Raising a lower bound with T1 and T2 operators, a few at a time: 8 electrons in 6 orbitals of methyl hydroperoxide with its O2–O3 bond stretched to 2.40 Å

Methyl hydroperoxide (CH₄O₂, SMILES COO, with its heavy atoms numbered from the left), with its O2–O3 bond stretched from 1.43 to 2.40 Å. Bond lengths in Å: O3–H7 0.97. We keep 8 electrons in 6 atom-centred combinations of RHF/def2-SVP orbitals, and freeze the other 18. They are 1 = sp(O3→H7), 2 = s(H7), 3 = sp(O3), 4 = pz(O3), 5 = p(O2→O3), 6 = p(O3→O2).

Let a_p and b_p remove an up and a down electron from orbital p, and E_pq = a_p†a_q + b_p†b_q. Then H = Σ h_pq E_pq + ½ Σ (pq|rs) (E_pq E_rs − δ_qr E_ps) is defined by these rounded integrals, with h_pq = h_qp and (pq|rs) = (qp|rs) = (rs|pq). Any others are set to zero. That can drop small repulsion integrals. With that and the rounding, this H is only a model of the active space. Energies are in millihartree.
h11 = −5408, h22 = −3184, h33 = −5157, h44 = −4830, h55 = −2161, h66 = −4722, h12 = −415, h13 = −295, h15 = −6, h16 = −19, h23 = −234, h25 = −6, h26 = −25, h35 = −28, h36 = −62, h56 = −4
(11|11) = 1075, (11|22) = 553, (11|33) = 699, (11|44) = 790, (11|55) = 229, (11|66) = 760, (22|22) = 764, (22|33) = 374, (22|44) = 431, (22|55) = 193, (22|66) = 417, (33|33) = 879, (33|44) = 735, (33|55) = 232, (33|66) = 712, (44|44) = 786, (44|55) = 229, (44|66) = 686, (55|55) = 766, (55|66) = 259, (66|66) = 743
(12|12) = 21, (13|13) = 41, (14|14) = 82, (16|16) = 75, (23|23) = 16, (24|24) = 8, (26|26) = 7, (34|34) = 117, (36|36) = 112, (46|46) = 38, (56|56) = 4
(11|12) = 7, (11|13) = 63, (11|36) = −8, (11|56) = −14, (22|12) = 45, (22|13) = 31, (22|23) = −59, (22|25) = −7, (22|26) = −9, (22|36) = −9, (33|12) = −30, (33|13) = −41, (33|16) = −18, (33|23) = 54, (33|26) = 8, (33|36) = −9, (33|56) = −12, (44|12) = −10, (44|13) = 30, (44|23) = 22, (44|26) = 5, (44|56) = −11, (55|16) = 13, (55|23) = 5, (55|25) = −4, (55|26) = 12, (55|35) = −9, (55|36) = 31, (55|56) = −15, (66|12) = −10, (66|13) = 26, (66|16) = 10, (66|23) = 22, (66|26) = 8, (66|36) = 20, (66|56) = −9
(12|13) = 7, (12|23) = −8, (13|16) = −4, (13|23) = −15, (13|36) = −13, (14|24) = 6, (14|34) = 55, (14|46) = 5, (16|26) = 5, (16|36) = 49, (23|36) = 4, (24|34) = 10, (26|36) = 10, (34|46) = 7, (35|36) = −4, (36|56) = 4

E₀ is the lowest energy of this finite-basis H for N↑ = 4 up and N↓ = 4 down electrons. Write u_p = a_p†a_p and d_p = b_p†b_p for the occupations. ⟨H⟩ is linear in the moments, the expectation values of normal-ordered products, which make up the reduced density matrices (RDMs). As H is real, we can take the state to be real, so that a product and its adjoint have the same moment. We also average every state over exchanging up and down, so that ⟨d1⟩ = ⟨u1⟩ and so on. Minimizing ⟨H⟩ over all values of the moments that meet a chosen set of necessary conditions is a semidefinite program, and gives a lower bound (the variational 2-RDM method, or bootstrap).

The N-representability conditions that we impose are:
- Sum rules: ⟨(N↑ − 4)X⟩ = ⟨(N↓ − 4)X⟩ = 0, where X is 1, a_p†a_q or b_p†b_q.
- The square O†O has ⟨O†O⟩ ≥ 0 for every real combination O of the operators in a chosen basis, so that their moment matrix ⟨A†B⟩ is positive semidefinite. It has a block for each way of changing N↑ and N↓, up to exchanging them: a†a (with b†b and 1), a†b, aa, ba, a†a†, a†b†, a and a†. Complete blocks give the P (pair), Q (hole pair) and G (particle–hole) conditions.

For a cubic operator O, the three-body terms cancel in the anticommutator {O†, O} = O†O + OO†, which we take as its square. So ⟨{O†, O}⟩ ≥ 0 is one more condition on the same moments (Erdahl). Cubic operators in the basis get blocks of their own, with entries ⟨{A†, B}⟩. The blocks are a†aa (with b†ba) and b†aa, which if complete give the T2 condition, and aaa and baa, which give T1.

This H is small enough to diagonalize, so we do that first. To make a trial state, we take the main kets of the exact lowest state, and optimize and round their amplitudes. This trial state, which we don't normalize, gives an upper bound. In its kets, pq creates the singlet pair a_p†b_q† + a_q†b_p†, and pp creates a_p†b_p†.
ψ = 500|11 33 44 56⟩ + 406|12 33 44 56⟩ + 202|22 33 44 56⟩ + 157|11 33 44 55⟩ + 140|11 33 44 66⟩ + 125|12 33 44 66⟩ + 99|12 33 44 55⟩ + 74|22 33 44 66⟩ − 40|11 35 44 66⟩ + 40|22 33 44 55⟩ − 32|12 35 44 66⟩ + 25|16 25 33 44⟩ − 23|11 25 33 44⟩ + 18|15 33 44 66⟩ − 17|22 35 44 66⟩ − 15|11 22 44 56⟩ − 15|11 36 44 55⟩ − 15|11 44 55 66⟩ − 15|13 22 44 56⟩ + 14|25 33 44 66⟩ − 12|11 23 44 56⟩ − 11|11 22 33 56⟩ − 11|12 36 44 55⟩ + 11|15 22 33 44⟩ − 10|12 44 55 66⟩ − 7|11 23 44 66⟩ − 6|33 44 55 66⟩ − 5|11 22 44 66⟩ − 5|11 26 33 44⟩ − 5|11 33 55 66⟩ − 5|13 22 44 55⟩ − 5|22 36 44 55⟩ − 4|11 22 33 66⟩ + 4|11 25 44 66⟩ − 4|22 44 55 66⟩ − 3|11 22 33 44⟩ − 3|11 22 44 55⟩ + 3|11 25 36 44⟩ − 3|12 33 55 66⟩ − 2|13 22 44 66⟩ − |15 22 36 44⟩
Its energy is U ≈ −21596.896, and its correlation energy, counted from the determinant of its most occupied natural orbitals, is 163. The orbitals hold 1.35, 0.65, 1.99, 2.00, 0.99 and 1.01 electrons, each rounded separately. By the gap we mean U minus the lower bound, and by a gain or loss a rise or fall of the lower bound. We also use E₀ to judge our progress and decide when to stop.

We start with every linear and quadratic operator in the basis. The bound is then −21600.16.

At each step we look for single operators or small groups that would rule out the current minimizer, and shortlist them, mainly by cheap estimates that use ψ. We try each candidate by solving again, and keep the one that raises the bound most per operator. Those that we show or work through are picked afterwards: the winner, and a sample that favours large gains and violations. Choices are made before rounding, and ties or very near ties are broken arbitrarily. Gains, losses and computed bounds follow from the rounded gaps, so a very small gain or loss shows as zero. Moments, matrix entries, weights and other diagnostics are each rounded from unrounded values, so they can disagree in the last digits, or show as zero when small. Numbers are computed in floating point unless they are called proved. Proved bounds are rounded outwards, and the windows between them come from the printed numbers, as do percentages. By the minimizer we mean the optimal moments, taken near their analytic centre if they aren't unique.

The dual solution is a certificate: it writes ⟨H⟩ as the bound plus nonnegative terms, such as weighted squares. A term's slack is its value in ψ, so the slacks add up to the gap and show where the bound, or ψ, falls short. In a tight certificate, an operator's square can therefore have a large weight only if the operator nearly annihilates ψ. A certificate's split into squares isn't unique, so squares that we quote in different places can come from different splits. If a square averages to −v at the minimizer, forcing it up to zero should raise the bound by about kv²/2, where k is its stiffness. A new operator often gains more than that, since it allows other squares too. One extra solve gives the stiffness of every square: 1/k = gᵀ(∇²Φ)⁻¹g, where g is the gradient of that average with respect to the independent moments, and Φ = −μ Σ log det is the interior-point solver's barrier, summed over the blocks and scalar inequalities, at the central path's point with μ = gap/200.

Step 1. The gap is 3.26. We try 12 candidates, and show 5.
Terms with most slack, taking at most one from each block: the square of a3†a6 + b3†b6 + 0.92 a6†a2 + 0.92 b6†b2 + … with weight 15 has 0.6; the square of a1†b1 − 0.96 a1†b2 − 0.3 a3†b2 − 0.28 a3†b1 + … with weight 271 has 0.27.
(a) The minimizer has ⟨u1d5⟩ = 0.351 (0.345 in ψ) and ⟨a1†b2†b1a2⟩ = 0.2585 (0.2556 in ψ; coefficient 42 in ⟨H⟩, counting every term with this moment). For A = b1†a5a1 and B = b2†a5a2,
⟨{A†, A}⟩ = ⟨u1⟩ + ⟨u1u5⟩ − ⟨u1d1⟩ − ⟨u1d5⟩ = 0.2348
⟨{A†, B}⟩ = −⟨a1†b2†b1a2⟩ = −0.2585, ⟨{B†, B}⟩ = ⟨u2⟩ + ⟨u2u5⟩ − ⟨u2d2⟩ − ⟨u2d5⟩ = 0.2828
So O = A + 0.9B has ⟨{O†, O}⟩ = −0.0014, against 0.0012 in ψ.
Adding b1†a5a1 and b2†a5a2 would give the enlarged matrix the lowest eigenvalue −0.00077, whose eigenvector's square has stiffness 430000, which suggests a gain of 0.13. They gain 0.15, though neither helps alone.
(b) The minimizer has ⟨u1u5⟩ = 0.3263 (0.3296 in ψ) and ⟨a1†a5†a6a2⟩ = 0.133 (0.129 in ψ; coefficient 0 in ⟨H⟩). For A = b5a5a1, B = b5a5a2 and C = b5a6a2,
⟨{A†, A}⟩ = 1 − ⟨u1⟩ − 2⟨u5⟩ + ⟨u1u5⟩ + ⟨u1d5⟩ + ⟨u5d5⟩ = 0.0453
⟨{A†, B}⟩ = −⟨a1†a2⟩ + ⟨u5a1†a2⟩ + ⟨d5a1†a2⟩ = −0.0037, ⟨{B†, B}⟩ = 1 − ⟨u2⟩ − 2⟨u5⟩ + ⟨u2u5⟩ + ⟨u2d5⟩ + ⟨u5d5⟩ = 0.0337
⟨{A†, C}⟩ = ⟨a1†a5†a6a2⟩ = 0.1327, ⟨{B†, C}⟩ = −⟨a5†a6⟩ + ⟨u2a5†a6⟩ + ⟨d5a5†a6⟩ = −0.0552, ⟨{C†, C}⟩ = 1 − ⟨u2⟩ − ⟨u5⟩ − ⟨u6⟩ + ⟨u2u6⟩ + ⟨u2d5⟩ + ⟨u5d6⟩ = 0.433
So O = A − 0.5B − 0.4C has ⟨{O†, O}⟩ = −0.0015, against 0.0029 in ψ.
Adding b5a5a1, b5a5a2 and b5a6a2 would give eigenvalue −0.0014 and stiffness 93000, so we expect 0.09. They gain 0.12, though none of them helps alone.
(c) The minimizer has ⟨a1†b6†b1a6⟩ = −0.023 (−0.014 in ψ; coefficient 150 in ⟨H⟩). For A = b6†a6a5, B = b1†a5a1 and C = b2†a5a2,
⟨{A†, A}⟩ = ⟨u6⟩ + ⟨u5u6⟩ − ⟨u5d6⟩ − ⟨u6d6⟩ = 0.0012
⟨{A†, B}⟩ = ⟨a1†b6†b1a6⟩ = −0.0235, ⟨{B†, B}⟩ = ⟨u1⟩ + ⟨u1u5⟩ − ⟨u1d1⟩ − ⟨u1d5⟩ = 0.2348
⟨{A†, C}⟩ = ⟨a2†b6†b2a6⟩ = 0.0240, ⟨{B†, C}⟩ = −⟨a1†b2†b1a2⟩ = −0.2585, ⟨{C†, C}⟩ = ⟨u2⟩ + ⟨u2u5⟩ − ⟨u2d2⟩ − ⟨u2d5⟩ = 0.283
So O = A + 0.7B + 0.6C has ⟨{O†, O}⟩ = −0.0031, against 0.00089 in ψ.
Adding b1†a5a1, b2†a5a2 and b6†a6a5 would give eigenvalue −0.0020 and stiffness 52000, so we expect 0.10. They gain 0.25, though none of them helps alone.
Gains from other candidates: b4†a5a4 → 0.11; b5a2a1, b2a5a1 and b5a6a2 → 0.08.
We keep b4†a5a4, which takes two electrons from pz(O3) and p(O2→O3) and puts one into pz(O3).

Step 2. The gap is 3.15. We try 13 candidates, and show 3.
(a) For A = b4†a5a4 and B = b4†a6a4,
⟨{A†, A}⟩ = ⟨u4⟩ + ⟨u4u5⟩ − ⟨u4d4⟩ − ⟨u4d5⟩ = 0
⟨{A†, B}⟩ = ⟨u4a5†a6⟩ − ⟨d4a5†a6⟩ = 0.00028, ⟨{B†, B}⟩ = ⟨u4⟩ + ⟨u4u6⟩ − ⟨u4d4⟩ − ⟨u4d6⟩ = 0.0010
So O = A − 0.3B has ⟨{O†, O}⟩ = −0.000078, against 0 in ψ.
Adding b4†a6a4 would give eigenvalue −0.000072 and stiffness 220000, so we expect less than 0.01. It gains 0.00.
(b) The minimizer has ⟨a1†b6†b1a6⟩ = −0.023 (−0.014 in ψ; coefficient 150 in ⟨H⟩). For A = b6†a6a5, B = b1†a5a1 and C = b2†a5a2,
⟨{A†, A}⟩ = ⟨u6⟩ + ⟨u5u6⟩ − ⟨u5d6⟩ − ⟨u6d6⟩ = 0.0008
⟨{A†, B}⟩ = ⟨a1†b6†b1a6⟩ = −0.0233, ⟨{B†, B}⟩ = ⟨u1⟩ + ⟨u1u5⟩ − ⟨u1d1⟩ − ⟨u1d5⟩ = 0.234
⟨{A†, C}⟩ = ⟨a2†b6†b2a6⟩ = 0.0238, ⟨{B†, C}⟩ = −⟨a1†b2†b1a2⟩ = −0.2583, ⟨{C†, C}⟩ = ⟨u2⟩ + ⟨u2u5⟩ − ⟨u2d2⟩ − ⟨u2d5⟩ = 0.283
So O = A + 0.6B + 0.5C has ⟨{O†, O}⟩ = −0.0034, against 0.00081 in ψ.
Adding b1†a5a1, b2†a5a2 and b6†a6a5 would give eigenvalue −0.0023 and stiffness 47000, so we expect 0.12. They gain 0.33, and separately they gain 0.00, 0.00 and 0.00.
(c) The minimizer has ⟨u6d6⟩ = 0.0529 (0.0500 in ψ) and ⟨a1†b6†b1a6⟩ = −0.023 (−0.014 in ψ; coefficient 150 in ⟨H⟩). For A = b6†a6a5 and B = b1†a5a1,
⟨{A†, A}⟩ = ⟨u6⟩ + ⟨u5u6⟩ − ⟨u5d6⟩ − ⟨u6d6⟩ = 0.0008
⟨{A†, B}⟩ = ⟨a1†b6†b1a6⟩ = −0.023, ⟨{B†, B}⟩ = ⟨u1⟩ + ⟨u1u5⟩ − ⟨u1d1⟩ − ⟨u1d5⟩ = 0.23
So O = A + 0.1B has ⟨{O†, O}⟩ = −0.0015, against 0.00089 in ψ.
Adding b1†a5a1 and b6†a6a5 would give eigenvalue −0.0015 and stiffness 69000, so we expect 0.08. They gain 0.15, and separately they gain 0.00 and 0.00.
We keep b1†a5a1, b2†a5a2 and b6†a6a5. To see why b1†a5a1 and b2†a5a2 go together, note that (b1†a5a1)†|12 33 44 56⟩ = −(b2†a5a2)†|12 33 44 56⟩ and (b1†a5a1)†|16 25 33 44⟩ = (b2†a5a2)†|12 33 44 56⟩. In ψ, |12 33 44 56⟩ and |16 25 33 44⟩ have amplitudes 406 and 25, so they cancel in the adjoint of b1†a5a1 + 0.94 b2†a5a2. Its square averages to 0.0007 in ψ, against 0.24 for b1†a5a1 alone. The new certificate has b2†a5a2 in the square of b1†a5a1 + 0.91 b2†a5a2 − 0.22 b4†a5a4 + 0.14 b6†a6a5, with weight 181.

Step 3. The gap is 2.824. We try 30 candidates, and show 11.
(a) The minimizer has ⟨u1d5⟩ = 0.349 (0.345 in ψ) and ⟨a1†b2†b1a2⟩ = 0.2575 (0.2556 in ψ; coefficient 42 in ⟨H⟩). For A = b1†a5a1, B = b3†a5a3 and C = b2†a5a2,
⟨{A†, A}⟩ = ⟨u1⟩ + ⟨u1u5⟩ − ⟨u1d1⟩ − ⟨u1d5⟩ = 0.2379
⟨{A†, B}⟩ = −⟨a1†b3†b1a3⟩ = −0.00029, ⟨{B†, B}⟩ = ⟨u3⟩ + ⟨u3u5⟩ − ⟨u3d3⟩ − ⟨u3d5⟩ = 0.0003
⟨{A†, C}⟩ = −⟨a1†b2†b1a2⟩ = −0.25745, ⟨{B†, C}⟩ = −⟨a2†b3†b2a3⟩ = −0.00047, ⟨{C†, C}⟩ = ⟨u2⟩ + ⟨u2u5⟩ − ⟨u2d2⟩ − ⟨u2d5⟩ = 0.2786
So O = A + B + 0.9C has ⟨{O†, O}⟩ = −0.0010, against 0.0010 in ψ.
Adding b3†a5a3 would give eigenvalue −0.00048 and stiffness 340000, so we expect 0.039. It gains 0.122.
(b) The minimizer has ⟨u2d6⟩ = 0.181 (0.175 in ψ) and ⟨u1d2⟩ = 0.2596 (0.2578 in ψ). For A = b1†a6a2, B = b2†a6a1, C = b2†a6a2 and D = b1†a5a1,
⟨{A†, A}⟩ = ⟨u1⟩ − ⟨u1d2⟩ − ⟨u1d6⟩ + ⟨u2u6⟩ = 0.2446
⟨{A†, B}⟩ = −⟨a1†b1†b2a2⟩ = −0.1654, ⟨{B†, B}⟩ = ⟨u2⟩ + ⟨u1u6⟩ − ⟨u1d2⟩ − ⟨u2d6⟩ = 0.2364
⟨{A†, C}⟩ = ⟨a1†a2⟩ − ⟨d2a1†a2⟩ − ⟨d6a1†a2⟩ = 0.0913, ⟨{B†, C}⟩ = ⟨u6a1†a2⟩ − ⟨d2a1†a2⟩ = 0.0997, ⟨{C†, C}⟩ = ⟨u2⟩ + ⟨u2u6⟩ − ⟨u2d2⟩ − ⟨u2d6⟩ = 0.2381
⟨{A†, D}⟩ = ⟨a1†a5†a6a2⟩ = 0.135, ⟨{B†, D}⟩ = −⟨a1†b6†b5a2⟩ = −0.105, ⟨{C†, D}⟩ = 0, ⟨{D†, D}⟩ = ⟨u1⟩ + ⟨u1u5⟩ − ⟨u1d1⟩ − ⟨u1d5⟩ = 0.24
So O = A + B − 0.8C − 0.1D has ⟨{O†, O}⟩ = −0.0066, against 0.0020 in ψ.
Adding b1†a6a2, b2†a6a1 and b2†a6a2 would give eigenvalue −0.0033 and stiffness 37000, so we expect 0.20. They gain 0.296, and separately they gain 0.068, 0.021 and 0.001.
Gains from other candidates: b1†a5a2 and b2†a5a1 → 0.116; b1†a6a2 → 0.068; b2†a6a1 → 0.021; b3†a6a3 → 0.032; b4†a4a2 → 0.003; b5†a5a3 → 0.050; b5†a6a5 → 0.008; b6†a2a1 → 0.017; b5a5a1, b5a5a2 and b5a6a2 → 0.121.
We keep b3†a5a3, which takes two electrons from sp(O3) and p(O2→O3) and puts one into sp(O3).

Step 4. The gap is 2.702. We try 31 candidates, and show 11.
Slack in each block or other part of the certificate, leaving out any that rounds to zero: a†a 1.47, a†b 0.28, ba 0.07, a†a† 0.15, a†b† 0.58, b†aa 0.15.
(a) The minimizer has ⟨u6d6⟩ = 0.054 (0.050 in ψ). For A = b6†a6a5, B = b1†a5a1 and C = b6†a6a3,
⟨{A†, A}⟩ = ⟨u6⟩ + ⟨u5u6⟩ − ⟨u5d6⟩ − ⟨u6d6⟩ = 0.00159
⟨{A†, B}⟩ = ⟨a1†b6†b1a6⟩ = −0.0190, ⟨{B†, B}⟩ = ⟨u1⟩ + ⟨u1u5⟩ − ⟨u1d1⟩ − ⟨u1d5⟩ = 0.239
⟨{A†, C}⟩ = ⟨u6a3†a5⟩ − ⟨d6a3†a5⟩ = 0.0138, ⟨{B†, C}⟩ = 0, ⟨{C†, C}⟩ = ⟨u6⟩ + ⟨u3u6⟩ − ⟨u3d6⟩ − ⟨u6d6⟩ = 0.45
So O = A + 0.08B − 0.03C has ⟨{O†, O}⟩ = −0.00034, against 0.00022 in ψ.
Adding b6†a6a3 would give eigenvalue −0.00047 and stiffness 300000, so we expect 0.033. It gains 0.101.
(b) The minimizer has ⟨u1d5⟩ = 0.349 (0.345 in ψ) and ⟨u1d2⟩ = 0.2595 (0.2578 in ψ). For A = b1†a5a2, B = b2†a5a1, C = b1†a5a1 and D = b2†a6a2,
⟨{A†, A}⟩ = ⟨u1⟩ − ⟨u1d2⟩ − ⟨u1d5⟩ + ⟨u2u5⟩ = 0.2347
⟨{A†, B}⟩ = −⟨a1†b1†b2a2⟩ = −0.1655, ⟨{B†, B}⟩ = ⟨u2⟩ + ⟨u1u5⟩ − ⟨u1d2⟩ − ⟨u2d5⟩ = 0.2470
⟨{A†, C}⟩ = −⟨d1a1†a2⟩ + ⟨u5a1†a2⟩ = −0.0971, ⟨{B†, C}⟩ = ⟨a1†a2⟩ − ⟨d1a1†a2⟩ − ⟨d5a1†a2⟩ = −0.0936, ⟨{C†, C}⟩ = ⟨u1⟩ + ⟨u1u5⟩ − ⟨u1d1⟩ − ⟨u1d5⟩ = 0.2393
⟨{A†, D}⟩ = −⟨a1†b6†b5a2⟩ = −0.106, ⟨{B†, D}⟩ = ⟨a1†a5†a6a2⟩ = 0.135, ⟨{C†, D}⟩ = 0, ⟨{D†, D}⟩ = ⟨u2⟩ + ⟨u2u6⟩ − ⟨u2d2⟩ − ⟨u2d6⟩ = 0.24
So O = A + B + 0.8C − 0.1D has ⟨{O†, O}⟩ = −0.0047, against 0.0017 in ψ.
Adding b1†a5a2, b2†a5a1 and b2†a6a2 would give eigenvalue −0.0030 and stiffness 26000, so we expect 0.12. They gain 0.137, and separately they gain 0.011, 0.009 and 0.000.
Gains from other candidates: b1†a5a2 and b2†a5a1 → 0.092; b1†a6a2, b2†a6a1 and b2†a6a2 → 0.254; b4†a4a2 → 0.004; b5†a6a2 → 0.013; b5†a5a3 → 0.099; b5†a6a3 → 0.092; b5†a6a5 → 0.036; b6†a2a1 → 0.019; b6†a5a3 → 0.086.
We keep b6†a6a3, which takes two electrons from sp(O3) and p(O3→O2) and puts one into p(O3→O2). The new certificate has b6†a6a3 in the square of b1†a5a1 + 0.92 b6†a6a5 + 0.92 b3†a5a3 − 0.05 b6†a6a3 + …, with weight 110, and its cross terms with b6†a6a3 supply 10 of the coefficient 16 of ⟨a3†b6†b5a6⟩ in ⟨H⟩.

Step 5. The gap is 2.601. We try 48 candidates, and show 5.
The off-diagonal moments that lower the minimizer's energy most, relative to ψ, are ⟨a2†a3⟩ = 0.0002 (−0.0010 in ψ; coefficient −936 in ⟨H⟩), ⟨a1†b1†b4a4⟩ = −0.008 (−0.004 in ψ; coefficient 164 in ⟨H⟩), ⟨a1†b6†b1a6⟩ = −0.019 (−0.014 in ψ; coefficient 150 in ⟨H⟩) and ⟨a3†b3†b6a6⟩ = −0.0046 (−0.0035 in ψ; coefficient 224 in ⟨H⟩).
Gains from some candidates: b1†a5a2 and b2†a5a1 → 0.062; b1†a6a2 → 0.061; b1†a6a2, b2†a6a1 and b2†a6a2 → 0.219; b6†a2a1 → 0.028; b5a2a1, b2a5a1 and b5a6a2 → 0.020.
A larger group can help where its members can't. So when progress is slow, we may also add many of a block's operators at once, and repeatedly drop those that the certificate needs least. Of the groups along the way that are small enough for one step (never over 14) and keep over 15% of the gain that the pruning starts with, we take the one that gains most per operator. Blocks that are hardly violated or lack fewer than four operators are left out. A dash means that the operators added gain too little to be worth pruning, or that pruning left no such group. In blocks a†aa, b†aa and baa the pruning starts from only 64 of the missing operators.
block | lowest eigenvalue if complete | missing operators | gain from all | group left by pruning | its gain | per operator
a†aa | −0.0064 | 306 | 2.495 | u1a6, u2a6, b1†b6a1, d1a6, b2†b5a1, d2a6, b5†b1a1, b5†b2a1, b5†b2a2, b6†b1a1, b6†b2a1, b6†b1a2, b6†b2a2, b6†b1a6 | 0.302 | 0.022
b†aa | −0.0048 | 84 | 1.475 | b1†a5a2, b1†a6a2, b2†a5a1, b2†a6a1, b2†a6a2, b6†a6a2 | 0.369 | 0.062
baa | −0.0042 | 90 | 1.474 | b1a2a1, b2a2a1, b3a3a1, b4a4a1, b5a5a1, b2a6a1, b2a3a2, b5a5a2, b5a6a2 | 0.274 | 0.030
We keep b1†a6a2, b2†a6a1 and b2†a6a2.

Step 6. The gap is 2.382. We try 30 candidates, and show 7.
Terms with most slack: the square of u5 + d5 − 0.53 u2 − 0.53 d2 + … with weight 213 has 0.39; the square of a4†b4† + 0.99 a3†b3† + 0.4 a1†b1† + 0.26 a6†b6† + … with weight 283 has 0.17.
add | lowest eigenvector of the enlarged matrix | eigenvalue −v | eigenvector's square in ψ | k | kv²/2 | gain
b1†a6a1 | 0.5 b1†a5a1 − 0.5 b1†a6a1 + 0.4 b2†a5a2 − 0.4 b1†a6a2 + … | −0.00027 | 0.00070 | 88000 | 0.003 | 0.018
b1†a5a2, b2†a5a1 | 0.5 b2†a5a1 + 0.5 b1†a5a2 − 0.5 b2†a5a2 − 0.3 b4†a5a4 + … | −0.00091 | 0.00024 | 32000 | 0.013 | 0.079
b2†a5a3 | 0.7 b1†a5a1 + 0.6 b2†a5a2 + 0.4 b3†a5a3 − 0.013 b2†a5a3 + … | −0.000050 | 0.00010 | 3800000 | 0.005 | 0.017
b4†a6a4 | 0.8 b4†a5a4 − 0.4 b4†a6a4 − 0.4 b6†a6a5 + 0.2 b1†a6a2 + … | −0.00064 | 0.000074 | 110000 | 0.023 | 0.052
b5†a2a1, b6†a2a1, b6†a5a1 | 0.7 b6†a2a1 − 0.6 b5†a2a1 + 0.3 b6†a6a5 − 0.2 b1†a6a2 + … | −0.0015 | 0.00091 | 40000 | 0.045 | 0.107
b5†a6a5 | 0.6 b6†a6a5 + 0.5 b5†a6a5 − 0.4 b1†a6a2 − 0.3 b2†a6a1 + … | −0.0014 | 0.00044 | 39000 | 0.038 | 0.101
b5a5a1, b5a5a2, b5a6a2 | 0.9 b5a5a1 − 0.4 b5a5a2 − 0.3 b5a6a2 | −0.0015 | 0.0013 | 72000 | 0.081 | 0.059
We keep b5†a6a5, which takes two electrons from p(O2→O3) and p(O3→O2) and puts one into p(O2→O3). The new certificate has b5†a6a5 in the square of b6†a6a5 − 0.32 b1†a6a2 − 0.29 b2†a6a1 + 0.22 b5†a6a5 + …, with weight 160.

Step 7. The gap is 2.281. We try 39 candidates, and show 7.
Gains from some candidates: b1†a5a2 and b2†a5a1 → 0.075; b2†a5a1 → 0.020; b3†a5a2 → 0.021; b4†a4a1 → 0.004; b5†a5a1 → 0.016; b5†a6a2 → 0.017; b5a5a1, b5a5a2 and b5a6a2 → 0.084.
We again add many operators at once and prune them. In blocks a†aa, b†aa and baa the pruning starts from only 64 of the missing operators.
block | lowest eigenvalue if complete | missing operators | gain from all | group left by pruning | its gain | per operator
a†aa | −0.0053 | 306 | 2.175 | b1†b5a5, b1†b6a5, b1†b5a6, b2†b5a5, b2†b5a6 | 0.174 | 0.035
b†aa | −0.0032 | 80 | 1.155 | b1†a6a1, b1†a5a2, b1†a5a3, b2†a5a1, b2†a5a3, b3†a5a1, b3†a5a2, b6†a6a1 | 0.288 | 0.036
baa | −0.0036 | 90 | 1.176 | b1a2a1, b2a2a1, b5a5a1, b6a6a1, b1a3a2, b2a3a2, b3a3a2, b4a4a2, b5a5a2, b6a5a2, b2a6a2, b6a6a2 | 0.540 | 0.045
We keep b1a2a1, b2a2a1, b5a5a1, b6a6a1, b1a3a2, b2a3a2, b3a3a2, b4a4a2, b5a5a2, b6a5a2, b2a6a2 and b6a6a2.

Step 8. The gap is 1.741. We try 29 candidates, and show 4.
Gains from some candidates: b1†a5a2 and b2†a5a1 → 0.068; b4†a6a4 → 0.025; b5a3a1 → 0.062; b5a6a2 → 0.025.
We again add many operators at once and prune them. In blocks a†aa, b†aa and baa the pruning starts from only 64 of the missing operators.
block | lowest eigenvalue if complete | missing operators | gain from all | group left by pruning | its gain | per operator
a†aa | −0.0039 | 306 | 1.635 | – | – | –
b†aa | −0.0024 | 80 | 0.974 | b1†a5a2, b1†a5a3, b2†a5a1, b2†a5a3, b3†a5a1, b3†a5a2 | 0.239 | 0.040
baa | −0.0024 | 78 | 0.636 | b1a3a1, b3a3a1, b4a4a1, b2a6a1, b5a3a2, b3a5a3, b5a6a3, b5a6a5, b6a6a5 | 0.284 | 0.032
We keep b5a3a1, which takes three electrons from sp(O3→H7), sp(O3) and p(O2→O3).

Step 9. The gap is 1.679. We try 49 candidates, and show 6.
Terms with most slack: the square of u5 + d5 − 0.71 u1 − 0.92 + … with weight 167 has 0.18; the square of a2†b2 − 0.98 a6†b5 − 0.86 a2†b1 − 0.65 a3†b3 + … with weight 83 has 0.12.
add | eigenvector | −v | in ψ | k | kv²/2 | gain
b1†a5a2, b2†a5a1 | 0.6 b2†a5a2 − 0.5 b2†a5a1 − 0.5 b1†a5a2 − 0.3 b6†a6a5 + … | −0.0016 | 0.00013 | 22000 | 0.028 | 0.073
b5a2a1, b1a5a1, b5a6a2 | 0.6 b5a2a1 − 0.5 b5a5a1 + 0.4 b5a5a2 + 0.3 b2a2a1 + … | −0.00029 | 0.00062 | 94000 | 0.004 | 0.017
b6a2a1 | 0.6 b5a5a1 + 0.4 b6a2a1 − 0.4 b5a5a2 − 0.4 b2a2a1 + … | −0.00023 | 0.00038 | 170000 | 0.004 | 0.011
b1a3a1 | 0.9 b2a2a1 − 0.4 b5a5a1 + 0.2 b5a5a2 − 0.2 b1a3a1 + … | −0.00012 | 0.00023 | 3200000 | 0.023 | 0.043
b5a6a2 | 0.8 b5a5a1 − 0.5 b5a5a2 + 0.2 b6a6a2 − 0.1 b5a6a2 + … | −0.000066 | 0.00043 | 1500000 | 0.003 | 0.010
b6a6a5 | 0.7 b5a5a1 − 0.5 b5a5a2 + 0.3 b6a6a2 − 0.2 b6a6a5 + … | −0.00035 | 0.00042 | 45000 | 0.003 | 0.011
We keep b1a3a1, which takes three electrons from sp(O3→H7) and sp(O3). The new certificate has b1a3a1 in the square of b2a2a1 − 0.2 b1a2a1 − 0.17 b5a5a1 + 0.15 b1a3a2 − 0.09 b1a3a1 + …, with weight 634, and its cross terms with b1a3a1 supply −17 of the coefficient −60 of ⟨u3a1†a2⟩ in ⟨H⟩.

In tables, O combines the new operators, and perhaps some already in the basis, so that its square has a negative average at the minimizer.

Steps 10 and 11, showing only what we keep:
step | gap | add | O | ⟨{O†, O}⟩ | in ψ | gain
10 | 1.636 | b1†a5a2, b2†a5a1 | b2†a5a2 − 0.8 b2†a5a1 − 0.73 b1†a5a2 + 0.48 b1†a5a1 + 0.1 b2†a6a2 | −0.0025 | 0.00065 | 0.077
11 | 1.559 | b6†a6a2 | b1†a6a2 + 0.96 b2†a6a1 − 0.76 b2†a6a2 − 0.13 b1†a5a1 − 0.05 b6†a6a2 | −0.00044 | 0.00071 | 0.043

Step 12. The gap is 1.516. We try 43 candidates, and show 5.
Gains from some candidates: b1†a6a3 → 0.018; b3†a6a2 → 0.019; b5a2a1 and b2a5a1 → 0.001; b3a5a2 → 0.024; b6a6a5 → 0.011.
We again add many operators at once and prune them. In blocks a†aa, b†aa and baa the pruning starts from only 64 of the missing operators.
block | lowest eigenvalue if complete | missing operators | gain from all | group left by pruning | its gain | per operator
a†aa | −0.0035 | 306 | 1.410 | a1†a6a2, u5a2, b1†b6a1, b1†b5a2, b1†b6a2, b2†b6a1, b2†b5a2, b2†b6a2, b2†b1a6, d6a1 | 0.083 | 0.0083
b†aa | −0.0018 | 77 | 0.809 | b1†a5a3, b2†a5a3, b3†a5a1, b3†a5a2 | 0.178 | 0.045
baa | −0.0020 | 76 | 0.480 | b3a5a1, b5a6a2, b3a5a3, b5a6a3, b5a6a5, b6a6a5 | 0.125 | 0.021
We keep b1†a5a3, b2†a5a3, b3†a5a1 and b3†a5a2.

Steps 13 to 19, showing only what we keep:
step | gap | add | O | ⟨{O†, O}⟩ | in ψ | gain
13 | 1.338 | b1†a6a5 | b4†a5a4 + 0.9 b1†a6a5 + 0.7 b1†a5a1 + 0.7 b2†a5a2 − 0.04 b2†a5a3 | −0.0013 | 0.00060 | 0.046
14 | 1.292 | b5†a5a1 | (no short one found with round coefficients and a sizeable violation) | – | – | 0.045
15 | 1.247 | b1†a6a1 | b2†a6a2 + 0.9 b1†a6a1 − 0.54 b5†a6a5 + 0.06 b5†a5a1 + 0.04 b6†a6a3 + 0.02 b6†a6a2 | −0.00038 | 0.0010 | 0.045
16 | 1.202 | b3a5a1, b5a6a2 | b5a5a1 − 0.61 b5a5a2 − 0.36 b5a6a2 + 0.17 b6a6a2 − 0.04 b3a5a1 − 0.026 b5a3a1 | −0.000073 | 0.00084 | 0.049
17 | 1.153 | b6†a2a1 | b2†a5a1 + 0.97 b1†a5a2 − 0.7 b2†a5a2 − 0.7 b6†a2a1 − 0.18 b2†a6a1 − 0.13 b1†a6a2 | −0.00037 | 0.0011 | 0.022
18 | 1.131 | b6†a5a1 | (no short one found with round coefficients and a sizeable violation) | – | – | 0.027
19 | 1.104 | b1†a6a3 | (no short one found with round coefficients and a sizeable violation) | – | – | 0.020

Step 20. The gap is 1.084. We try 35 candidates, and show 5.
Slack by part: a†a 0.29, a†b 0.11, a†a† 0.09, a†b† 0.30, b†aa 0.14, baa 0.15.
Terms with most slack: the square of u5 + d5 + 0.95 a1†a2 − 1.28 + … with weight 119 has 0.13; the square of a6†b6† + 0.17 a1†b1† + 0.16 a5†b6† + 0.16 a6†b5† + … with weight 232 has 0.12; the square of b2a2a1 − 0.26 b1a2a1 + 0.16 b1a3a2 − 0.15 b2a3a2 + … with weight 662 has 0.09.
Gains from some candidates: b3†a6a2 → 0.015; b3†a6a5 → 0.008; b5†a5a2 → 0.012; b5†a5a3 → 0.013; b6a5a1 → 0.014.
We again add many operators at once and prune them. In blocks a†aa, b†aa and baa the pruning starts from only 64 of the missing operators.
block | lowest eigenvalue if complete | missing operators | gain from all | group left by pruning | its gain | per operator
a†aa | −0.0027 | 306 | 0.978 | a2†a5a1, u5a6, d1a5, b1†b2a5, d1a6, d2a6, d4a6, d5a5, d5a6, b6†b5a5, d6a6 | 0.014 | 0.0013
b†aa | −0.0011 | 67 | 0.403 | b1†a2a1, b1†a3a1, b1†a3a2, b2†a3a1, b2†a3a2, b3†a6a5 | 0.115 | 0.019
baa | −0.0010 | 74 | 0.242 | b4a4a1, b6a5a1, b2a6a1, b2a5a2 | 0.038 | 0.010
We keep b1†a2a1, b1†a3a1, b1†a3a2, b2†a3a1, b2†a3a2 and b3†a6a5.

At steps 1, 13, 16 and 17 we also tried adding many operators at once and pruning them, but got no better small group. With 45 operators added, the bound is −21597.865 and the gap is 0.969. We stop here to keep the program small.

To judge what completing one block would gain, we can add up kv²/2 over the negative eigenvectors that it would have at the last minimizer:
block | lowest eigenvalue | Σ kv²/2 | gain
a†aa | −0.0031 | 0.65 | 0.864
b†aa | −0.0010 | 0.10 | 0.288
aaa | 0.0002 | 0 | 0.000
baa | −0.0013 | 0.047 | 0.183
Completing every cubic block would leave a gap of 0.102.

To see which of the first 18 choices still matter, we take each out of the final basis in turn:
operators | gain when added | loss if removed now
b4†a5a4 | 0.11 | 0.189
b1†a5a1, b2†a5a2, b6†a6a5 | 0.33 | 0.945
b3†a5a3 | 0.122 | 0.102
b6†a6a3 | 0.101 | 0.099
b1†a6a2, b2†a6a1, b2†a6a2 | 0.219 | 0.150
b5†a6a5 | 0.101 | 0.104
b1a2a1, b2a2a1, b5a5a1, b6a6a1, b1a3a2, b2a3a2, b3a3a2, b4a4a2, b5a5a2, b6a5a2, b2a6a2, b6a6a2 | 0.540 | 0.691
b5a3a1 | 0.062 | 0.045
b1a3a1 | 0.043 | 0.044
b1†a5a2, b2†a5a1 | 0.077 | 0.218
b6†a6a2 | 0.043 | 0.056
b1†a5a3, b2†a5a3, b3†a5a1, b3†a5a2 | 0.178 | 0.285
b1†a6a5 | 0.046 | 0.040
b5†a5a1 | 0.045 | 0.072
b1†a6a1 | 0.045 | 0.028
b3a5a1, b5a6a2 | 0.049 | 0.041
b6†a2a1 | 0.022 | 0.015
b6†a5a1 | 0.027 | 0.036

Call an orbital full if it holds over 1.5 electrons in ψ, empty if under 0.5, and otherwise half-full. This is what the bound loses when a whole class of operators is taken out of the basis, leaving aside the constant and any linear operators:
takes electrons from | puts them into | operators | loss
half-full, half-full | half-full | 16 | 1.436
full, half-full | half-full | 8 | 0.416
half-full, half-full | full | 3 | 0.321
full, half-full | full | 2 | 0.259
half-full, half-full, half-full | – | 9 | 0.691
full, half-full, half-full | – | 5 | 0.435
full, full, half-full | – | 2 | 0.379

The sum-of-squares certificate for the conditions that we chose, rounded to rational numbers and verified in exact arithmetic, proves E₀ ≥ −21597.865. These are some of its main squares:
weight | operator | slack
434 | b3†a5a3 − 0.35 b4†a5a4 + 0.34 b1†a5a3 + 0.31 b3†a5a1 + … | 0.02
308 | b4†a5a4 + 0.27 b1†a6a2 + 0.25 b2†a6a1 − 0.17 b1†a5a1 + … | 0.03
251 | b1†a5a1 + 0.86 b2†a5a2 − 0.27 b3†a5a1 − 0.25 b1†a5a3 + … | 0.01
220 | b6†a6a5 − 0.34 b1†a6a2 − 0.31 b2†a6a1 − 0.26 b3†a6a5 + … | 0.03
175 | b3†a6a5 + 0.62 b1†a2a1 − 0.59 b1†a3a2 + 0.42 b1†a3a1 + … | 0.07
122 | b2†a5a1 + 0.96 b1†a5a2 − 0.69 b2†a5a2 − 0.19 b1†a5a3 + … | 0.04
Note that b1†a3a2|22 33 44 56⟩ = b1†a3a1|12 33 44 56⟩. These kets have amplitudes 202 and 406 in ψ, so they cancel in b1†a3a2 − 0.5 b1†a3a1. Its square averages to 0.0040 in ψ, against 0.070 for b1†a3a2 alone.

With the trial state, we have proved −21597.865 ≤ E₀ ≤ −21596.895, a window of 0.970, or 0.60% of ψ's correlation energy. Our earlier diagonalization gave E₀ ≈ −21596.962, so the lower bound is off by 0.903 and the upper by 0.067.